Ising model on the bcc lattice, with J₁, J₂, J₃, J₅ and J₇

The infinite bcc lattice consists of the integer points (x, y, z) with all three coordinates even or all odd, with metric R² = x² + y² + z². Each site has a spin σ = ±1, and H = Σ J σᵢσⱼ, counting each pair once, with couplings labelled by symmetry class.

class | R² | example | pairs per site
1 | 3 | (0,0,0) to (1,1,1) | 4
2 | 4 | (0,0,0) to (2,0,0) | 3
3 | 8 | (0,0,0) to (2,2,0) | 6
5 | 12 | (0,0,0) to (2,2,2) | 4
7 | 19 | (0,0,0) to (3,3,1) | 12

Bound the ground-state energy per site, E₀, for (J₁, J₂, J₃, J₅, J₇) = (−4, −4, 1, 2, −2), (10, 1, 5, −2, −1), (4, 2, 1, 1, −1) and (5, 5, 5, 3, 3).

With spatial averages C = ⟨σᵢσⱼ⟩, the energy per site is E = 4J₁C₁ + 3J₂C₂ + 6J₃C₃ + 4J₅C₅ + 12J₇C₇. An inequality that holds in every state of a small cluster can be averaged over all the cluster's symmetry images. That makes it a linear constraint on these moments in any configuration, periodic or not. Below, a, b, c, … are the values on a cluster's sites, in order, and brackets give the classes of their pairs. Each step adds a constraint that the last optimum violates, and minimizes E again. The steps were picked from a wider search, with the final certificate known.

For (−4, −4, 1, 2, −2), E = −16C₁ − 12C₂ + 6C₃ + 8C₅ − 24C₇. Term by term, E ≥ −66 at the moments (C₁, C₂, C₃, C₅, C₇) = (1, 1, −1, −1, 1).
On the triangle a (0,0,0), b (2,2,0), c (1,1,1) [ac, bc in class 1; ab in 3], ⟨(a+b−c)²⟩ = 3 − 4C₁ + 2C₃ ≥ 1, as the sum is odd, so L₁ = 1 − 2C₁ + C₃ ≥ 0. It was −2 at the last optimum; now linear programming gives E ≥ −54 at (1, 1, 1, −1, 1).
On the right triangle a (0,0,0), b (2,2,0), c (0,0,2) [ac in 2; ab in 3; bc in 5], (b+c−a)² ≥ 1 gives L₂ = 1 − C₂ − C₃ + C₅ ≥ 0. It was −2; now E ≥ −50 at (0, 1, −1, −1, 1).
On (0,0,0), (2,0,0), (0,2,0) [ab, ac in 2; bc in 3], (b+c−a)² ≥ 1 gives L₃ = 1 − 2C₂ + C₃ ≥ 0. It was −2; now E ≥ −130/3 at (1/3, 1/3, −1/3, −1, 1).
On (0,0,0), (3,3,1), (0,0,2) [ac in 2; ab, bc in 7], (a−b+c)² ≥ 1 gives L₄ = 1 + C₂ − 2C₇ ≥ 0. It was −2/3; now E ≥ −38 at (1, 1, 1, 1, 1).
The certificate is E + 38 = 8L₁ + 8L₂ + 6L₃ + 8L₄ + 8(1 − C₇), in which no term is negative. From above, a search of periodic cells suggests σ = +1 everywhere. Per cell 0 of 4, 0 of 3, 0 of 6, 0 of 4 and 0 of 12 pairs are antiparallel, which matches the optimum, so E₀ = −38.
Relative to the ordering energy (a uniformly random configuration’s energy minus this one’s), 38, the gap went 74%, 42%, 32%, 14%, 0, and dropping one constraint reopens it to 21% (L₁), 42% (L₂), 32% (L₃) or 14% (L₄). For general couplings the multipliers are −2J₁ on L₁, 4J₅ on L₂, 2J₁ + 6J₃ + 4J₅ on L₃, 4J₁ + 3J₂ + 12J₃ + 12J₅ on L₄ and −8J₁ − 6J₂ − 24J₃ − 24J₅ − 12J₇ on (1 − C₇). Varying J₂ alone, the proof holds for −20/3 ≤ J₂ ≤ −8/3.

For (10, 1, 5, −2, −1), E = 40C₁ + 3C₂ + 30C₃ − 8C₅ − 12C₇. With L₁ to L₄, E ≥ −84 at (−1, 0, −1, 1, 1/2).
On the sites of L₁, (a+b+c)² ≥ 1 gives L₅ = 1 + 2C₁ + C₃ ≥ 0. It was −2; now E ≥ −44 at (0, 0, −1, 1, 1/2).
On (1,1,−1), (0,0,0), (3,3,1) [ab in 1; ac in 5; bc in 7], (a+b−c)² ≥ 1 gives L₆ = 1 + C₁ − C₅ − C₇ ≥ 0. It was −1/2; now E ≥ −41 at (0, −1, −1, 1, 0).
On (2,0,0), (0,2,0), (0,0,2) [all pairs in class 3], (a+b+c)² ≥ 1 gives L₇ = 1 + 3C₃ ≥ 0. It was −2; now E ≥ −95/3 at (−1/3, −1, −1/3, 2/3, 0).
On the sites of L₃, (a+b+c)² ≥ 1 gives L₈ = 1 + 2C₂ + C₃ ≥ 0. It was −4/3; now E ≥ −31 at (−1/3, −1/3, −1/3, 1/3, 1/3).
On the centred tetrahedron a (0,0,0), b (2,2,0), c (1,1,1), d (2,0,2), e (0,2,2) [ac, bc, cd, ce in 1; ab, ad, ae, bd, be, de in 3], ⟨(a+b+c+d+e)²⟩ = 5 + 8C₁ + 12C₃ ≥ 1, so L₉ = 1 + 2C₁ + 3C₃ ≥ 0. It was −2/3; now E ≥ −53/2 at (−1/2, −1/2, 0, 1/4, 1/4).
On a (1,1,−1), b (0,0,0), c (2,0,0), d (0,2,0), e (1,1,1) [ab, ac, ad, be, ce, de in 1; ae, bc, bd in 2; cd in 3], ⟨(a+b+c+d+e)²⟩ = 5 + 12C₁ + 6C₂ + 2C₃ ≥ 1, so L₁₀ = 2 + 6C₁ + 3C₂ + C₃ ≥ 0. It was −5/2; now E ≥ −77/3 at (−1/2, 1/3, 0, −1/6, 2/3).
On a (−1,−1,−1), b (0,0,0), c (2,2,0), d (1,1,1), e (2,0,2), f (0,2,2) [ab, bd, cd, de, df in 1; bc, be, bf, ce, cf, ef in 3; ad in 5; ac, ae, af in 7], ⟨(b+c+2d+e+f−a)²⟩ = 9 + 14C₁ + 12C₃ − 4C₅ − 6C₇ ≥ 1, so L₁₁ = 4 + 7C₁ + 6C₃ − 2C₅ − 3C₇ ≥ 0. It was −7/6; now E ≥ −21 at (−1/2, 1/3, 0, 1, −1/2).
The certificate is E + 21 = 2L₅ + L₉ + L₁₀ + 4L₁₁. Take σ = −1 only where 3x − z ≡ 0, 2 mod 8 (4-site cell). Per cell 12 of 16, 4 of 12, 12 of 24, 8 of 16 and 20 of 48 pairs are antiparallel, and the moments are (−1/2, 1/3, 0, 0, 1/6), so E₀ = −21.
Relative to the ordering energy, 21, the gap went 300%, 110%, 95%, 51%, 48%, 26%, 22%, 0, and dropping one constraint reopens it to 1.5% (L₅), 3.2% (L₉), 13% (L₁₀) or 22% (L₁₁). The simpler choice of σ = −1 only where x − z ≡ 0 mod 4 (2-site cell) has moments (0, −1/3, −1/3, 1, 0), so the certificate's nonzero terms are L₅ = 2/3 and L₁₀ = 2/3, and it lies 2·(2/3) + 2/3 = 2 above the lower bound.

For (4, 2, 1, 1, −1), E = 16C₁ + 6C₂ + 6C₃ + 4C₅ − 12C₇. With L₁ to L₁₁, E ≥ −316/19 at (−46/95, 29/95, −1/95, −67/95, 62/95).
On (0,−2,0), (−2,0,0), (1,1,3) [ab in 3; ac, bc in 7], (a+b−c)² ≥ 1 gives L₁₂ = 1 + C₃ − 2C₇ ≥ 0. It was −6/19; now E ≥ −46/3 at (−1/3, 0, 0, −1, 1/2).
On (0,0,0), (1,1,1), (2,2,2) [ab, bc in 1; ac in 5], (a+b+c)² ≥ 1 gives L₁₃ = 1 + 2C₁ + C₅ ≥ 0. It was −2/3; now E ≥ −64/5 at (−1/5, −1/5, −1/5, −3/5, 2/5).
On a (−1,−1,−1), b (1,−1,−1), c (−1,1,−1), d (1,1,−1), e (0,0,0), f (2,0,0), g (0,2,0), k (2,2,0), l (−1,−1,1), m (1,−1,1), o (−1,1,1), p (1,1,1), r (0,0,2), s (2,0,2), t (0,2,2), u (2,2,2), add these lines, whose means follow the arrows:
  2(ae + be + bf + ce + cg + df + dg + dk + el + fm + go + kp + lr + mr + ms + or + ot + ps + pt + pu) → 40C₁
  2(bd + bm + cd + co + fk + fs + gk + gt + lm + lo + rs + rt) + ab + ac + al + ku + su + tu → 30C₂
  6(bc + bl + cl + ks + kt + st) + 2(dm + do + fg + fr + gr + mo) − 2(bp + cp + ek + es + et + lp) − 3(ad + am + ao + fu + gu + ru) → 18C₃
  2(bo + cm + dl + ft + gs + kr) − 2(ap + eu) → 8C₅
  −2(bt + cs + kl) − 7(ak + as + at + bu + cu + lu) → −48C₇
  2(bg + br + cf + cr + dr + ds + dt + fl + fo + gl + gm + km + ko + mt + os) − 2(bk + bs + ck + ct + ls + lt) − 3(af + ag + ar + du + mu + ou) → 0, in a further class 4, with R² = 11
Over 2¹⁶ states the least sum is −32, so L₁₄ = 16 + 20C₁ + 15C₂ + 9C₃ + 4C₅ − 24C₇ ≥ 0. It was −24/5; now E ≥ −1076/95 at (−9/19, 39/95, 3/19, −1/19, 11/19).
On a (2,0,0), b (0,2,0), c (1,1,1), d (0,0,2), e (3,3,3), add:
  ac + bc + cd → 3C₁
  ab + ad + bd → 3C₃
  −ce → −C₅
  −(ae + be + de) → −3C₇
Over 2⁵ states the least sum is −2, so L₁₅ = 2 + 3C₁ + 3C₃ − C₅ − 3C₇ ≥ 0. It was −12/19; now E ≥ −11 at (−1/4, 1/6, −1/6, −1/2, 5/12).
On the sites of L₁₄, add:
  4(ae + be + ce + df + dg + el + fm + go + kp + mr + or + ps + pt + pu) + 2(bf + cg + de + dk + em + eo + fp + gp + lr + ms + ot + pr) → 80C₁
  3(ab + ac + al + ku + su + tu) + 2(bd + bm + cd + co + dp + ef + eg + er + fk + fs + gk + gt + lm + lo + mp + op + rs + rt) → 54C₂
  7(bc + bl + cl + ks + kt + st) + 4(dm + do + fg + fr + gr + mo) − 2(ad + am + ao + fu + gu + ru) − 3(bp + cp + ek + es + et + lp) → 36C₃
  2(bo + cm + dl + ft + gs + kr) − 3(ap + eu) → 6C₅
  −4(bt + cs + kl) − 8(ak + as + at + bu + cu + lu) → −60C₇
  4(dr + fo + gm) + 2(bg + br + cf + cr + ds + dt + fl + gl + km + ko + mt + os) − 2(af + ag + ar + du + mu + ou) − 4(bk + bs + ck + ct + ls + lt) → 0, in class 4
Over 2¹⁶ states the least sum is −44, so L₁₆ = 22 + 40C₁ + 27C₂ + 18C₃ + 3C₅ − 30C₇ ≥ 0. It was −1/2; now E ≥ −428/39 at (−11/39, 25/117, −7/117, −17/39, 55/117).
The certificate is E + 428/39 = (10/13)L₁₂ + (122/39)L₁₃ + (4/13)L₁₄ + (20/39)L₁₅ + (2/39)L₁₆. Take σ = −1 only where 6x + 5y + 3z ≡ 0, 1, 3, 4, 6, 9, 12 mod 15 (15-site cell). Per cell 40 of 60, 16 of 45, 46 of 90, 40 of 60 and 52 of 180 pairs are antiparallel, and the moments are (−1/3, 13/45, −1/45, −1/3, 19/45), so −428/39 ≤ E₀ ≤ −152/15. The gap, (10/13)·(2/15) + (4/13)·2 + (2/39)·(12/5) = 164/195, comes from L₁₂ = 2/15, L₁₄ = 2 and L₁₆ = 12/5. The search did not close it.
Relative to the ordering energy, 152/15, the gap went 64%, 51%, 26%, 12%, 8.6%, 8.3%, and dropping one constraint widens it to 9.8% (L₁₂), 23% (L₁₃), 11% (L₁₄), 11% (L₁₅) or 8.6% (L₁₆). The simpler choice of σ = +1 only where z ≡ 0 mod 3 (3-site cell, C11b order) has moments (−1/3, 5/9, 1/9, −1/3, 5/9), so the certificate's nonzero terms are L₁₄ = 4 and L₁₆ = 8, and it lies (4/13)·4 + (2/39)·8 = 64/39 above the lower bound.

For (5, 5, 5, 3, 3), E = 20C₁ + 15C₂ + 30C₃ + 12C₅ + 36C₇. With L₁ to L₁₆, E ≥ −63 at (0, −1/3, −1/3, −1, −1).
On the sites of L₄, (a+b+c)² ≥ 1 gives L₁₇ = 1 + C₂ + 2C₇ ≥ 0. It was −4/3; now E ≥ −41 at (0, 1/3, −1/3, −1, −2/3).
On a (−1,−1,−1), b (3,3,−1), c (0,0,0), d (2,2,0), e (1,1,1), f (2,0,2), g (0,2,2), k (3,−1,3), l (−1,3,3), add:
  8(ce + de + ef + eg) + ac + bd + fk + gl → 36C₁
  8(cd + cf + cg + df + dg + fg) → 48C₃
  4(ae + be + ek + el) → 16C₅
  5(ad + af + ag + bc + bf + bg + ck + cl + dk + dl + fl + gk) → 60C₇
Over 2⁹ states the least sum is −32, so L₁₈ = 8 + 9C₁ + 12C₃ + 4C₅ + 15C₇ ≥ 0. It was −10; now E ≥ −29 at (0, −31/63, −1/63, −1, −16/63).
On a (1,−1,−1), b (−1,1,−1), c (1,1,−1), d (0,0,0), e (2,0,0), f (0,2,0), g (2,2,0), k (−1,−1,1), l (1,−1,1), m (−1,1,1), o (1,1,1), p (0,0,2), r (2,0,2), s (0,2,2), t (2,2,2), add:
  6(ad + bd + cd + dk + dl + dm + do + ot) − (ae + bf + ce + cf + cg + el + fm + kp + lp + lr + mp + ms) → 36C₁
  7(ac + al + bc + bm + kl + km) + 6(co + lo + mo) + eg + er + fg + fs + pr + ps − (gt + rt + st) → 63C₂
  7(ab + ak + bk + cl + cm + lm) + 6(ao + bo + ko) + ef + ep + fp + gr + gs + rs − (et + ft + pt) → 63C₃
  7(am + bl + ck) + 6dt + es + fr + gp → 30C₅
  7(at + bt + kt) − (as + br + gk) → 18C₇
  7(ct + lt + mt) − (af + ag + ap + ar + be + bg + bp + bs + cp + cr + cs + ek + em + fk + fl + gl + gm + kr + ks + ls + mr) → 0, in class 4
Over 2¹⁵ states the least sum is −30, so L₁₉ = 10 + 12C₁ + 21C₂ + 21C₃ + 10C₅ + 6C₇ ≥ 0. It was −256/21; now E ≥ −855/37 at (17/37, −5/111, −3/37, −1, −53/111).
On the sites of L₁₈, add:
  7(ce + de + ef + eg) − (ac + bd + fk + gl) → 24C₁
  4(cd + cf + cg + df + dg + fg) → 24C₃
  5(ae + be + ek + el) → 20C₅
  4(ad + af + ag + bc + bf + bg + ck + cl + dk + dl + fl + gk) → 48C₇
Over 2⁹ states the least sum is −28, so L₂₀ = 7 + 6C₁ + 6C₃ + 5C₅ + 12C₇ ≥ 0. It was −54/37; now E ≥ −7695/337 at (131/337, −101/1011, −75/337, −175/337, −455/1011).
On a cluster of 16 sites, optimized weights (not listed), checked on all 2¹⁶ states, give L₂₁ = 160 + 3C₁ + 288C₂ + 351C₃ + 125C₅ + 165C₇ ≥ 0. It was −28608/337; now E ≥ −28095/1249 at (−379/8743, −629/3747, 5/1249, −3097/8743, −1559/3747).
The certificate is E + 28095/1249 = (5094/1249)L₁₇ + (5521/3747)L₁₈ + (581/1249)L₁₉ + (715/3747)L₂₀ + (5/1249)L₂₁. Take σ = −1 only at (0,−2,−2), (−2,0,−2), (−1,−1,−1), (1,−1,−1), (−1,1,−1), (−4,0,0), (0,0,0), (2,0,0), (0,2,0), (1,−5,1), (−1,−1,1), (−5,1,1), (−3,1,1), (1,1,1), (3,1,1), (1,3,1), (0,−2,2), (0,0,2), (−2,2,2), (1,1,3), (−1,3,3), (1,3,3), (0,0,4), (2,2,4), (1,1,5), (2,0,6), (0,2,6), (0,0,8), with periods (4,0,−4), (0,4,−4), (2,6,6) (56-site cell). Per cell 128 of 224, 96 of 168, 176 of 336, 112 of 224 and 456 of 672 pairs are antiparallel, and the moments are (−1/7, −1/7, −1/21, 0, −5/14), so −28095/1249 ≤ E₀ ≤ −135/7. The gap, (5094/1249)·(1/7) + (5521/3747)·(11/14) + (581/1249)·(15/7) + (715/3747)·(11/7) + (5/1249)·(599/14) = 28050/8743, comes from L₁₇ = 1/7, L₁₈ = 11/14, L₁₉ = 15/7, L₂₀ = 11/7 and L₂₁ = 599/14. The search did not close it.
Relative to the ordering energy, 135/7, the gap went 227%, 113%, 50%, 20%, 18%, 17%, and dropping one constraint widens it to 46% (L₁₇), 34% (L₁₈), 23% (L₁₉), 18% (L₂₀) or 18% (L₂₁). The simpler choice of σ = −1 only where x − 4y + z ≡ 0, 2, 6, 8, 14 mod 20 (10-site cell) has moments (−1/5, −1/15, −1/15, 0, −1/3), so the certificate's nonzero terms are L₁₇ = 4/15, L₁₈ = 2/5, L₁₉ = 14/5, L₂₀ = 7/5 and L₂₁ = 309/5, and it lies (5094/1249)·(4/15) + (5521/3747)·(2/5) + (581/1249)·(14/5) + (715/3747)·(7/5) + (5/1249)·(309/5) = 4364/1249 above the lower bound.

The searches whose results were kept took 5 s.